Random isotopes in a harmonic honeycomb lattice: the zero-point energy

Atoms of mass 1 on an infinite honeycomb lattice move in two dimensions. A spring along the unit vector d costs ½K(d·(x_i − x_j))², with K = 2 to first neighbours (3/2 springs per atom) and K = 1 to second neighbours (3 springs per atom). Independently, with probability 1/2, each atom has its mass multiplied by 1/2.
Bound the quantum ground-state energy per atom, e, with ħ = 1.

Bounds and ranges, including those in percent, are rounded outwards (lower ends down, upper ends up). Gaps and other percentages come from the printed bounds.

Let ξ = 1 or 2 be the factor on an atom's inverse mass, so that ξ_k = ⟨ξᵏ⟩ = 3/2, 5/2, 9/2, 17/2. With D the force-constant matrix in mass-weighted coordinates, e = ½ tr √D per atom. This is 2.33527 to 2.33549 if every ξ = 1, and 3.30257 to 3.30288 if every ξ = 2. It is jointly concave in the ξ's and, as a trace norm, jointly convex in their square roots. By Jensen's inequality, the uniform crystal with ξ = 3/2 gives e ≤ 2.8604, and that with ξ = 1.457 ≤ ⟨√ξ⟩² gives e ≥ 2.8188. The latter is also the energy of two pure domains, up to rounding, and in that form e ≥ 1/2 × 2.33527 + 1/2 × 3.30257 ≥ 2.8189.

At most μ₀ = 2 modes per atom can have ω > 0. The moments μ_k = tr Dᵏ per atom are sums over closed walks on the atoms. Staying has the matrix weight Σ K ddᵀ/m, and stepping along a spring −K ddᵀ/m. Using one atom j times brings a factor ξ_j:
μ₁ = 12ξ₁ = 18
μ₂ = 72ξ₂ + 18ξ₁² = 441/2
μ₃ = 432ξ₃ + 324ξ₁ξ₂ − (51/2)ξ₁³ = 49167/16
μ₄ = 2592ξ₄ + 2592ξ₁ξ₃ + 1350ξ₂² − 396ξ₁²ξ₂ + (75/2)ξ₁⁴ = 1469691/32

Now 2e sums ω over the modes, and μ_k sums ω²ᵏ. By Hölder's inequality, e ≤ ½√(μ₀μ₁) ≤ 3.0000 and e ≥ ½√(μ₁³/μ₂) ≥ 2.5714. Polynomials that are nonnegative for ω ≥ 0 and have no odd power beyond ω, summed over the modes, do better:
(ω − 2)²(ω − 4)²(ω² + 12ω + 44) = ω⁶ − 48ω⁴ + 1200ω² − 3456ω + 2816 ≥ 0, so 6912e ≤ 2816μ₀ + 1200μ₁ − 48μ₂ + μ₃, or e ≤ 2.8532.
ω(ω − 3)²(ω − 4)²(61ω³ + 854ω² + 4309ω + 8232) = 61ω⁸ − 3194ω⁶ + 64621ω⁴ − 762480ω² + 1185408ω ≥ 0, so 2370816e ≥ 762480μ₁ − 64621μ₂ + 3194μ₃ − 61μ₄, or e ≥ 2.7370.

Such polynomials with n double roots need the moments up to μ_2n, and the best roots are Gauss nodes. The moments are exact, from an expansion in the fluctuations of ξ with the listed number of terms.
n | μ_2n/μ_(2n−1) | terms | e ≥ | e ≤ | gap/upper bound | seconds from n − 1 to n
2 | 14.9 | 3156 | 2.750 | 2.852 | 3.6% | 0.01
3 | 16.1 | 30552 | 2.792 | 2.832 | 1.4% | 0.07
4 | 16.8 | 266616 | 2.8086 | 2.8264 | 0.63% | 0.7
5 | 17.2 | 2231028 | 2.8138 | 2.8243 | 0.37% | 7
The moments haven't caught up with the lower bound from uniform crystals, and 2.8189 ≤ e ≤ 2.8243.

The random mixture lies at most 0.20% above two pure domains. At other probabilities, with n = 4 or the domains for the lower bound:
probability | μ₁ | μ₂ | e ≥ | e ≤ | excess over domains
0.1 | 13.2 | 115.38 | 2.4320 (domains) | 2.4377 | at most 0.24%
0.25 | 15 | 154.125 | 2.5770 (domains) | 2.5841 | at most 0.28%
0.75 | 21 | 289.125 | 3.0607 (domains) | 3.0673 | at most 0.22%
0.9 | 22.8 | 331.38 | 3.2058 (domains) | 3.2111 | at most 0.17%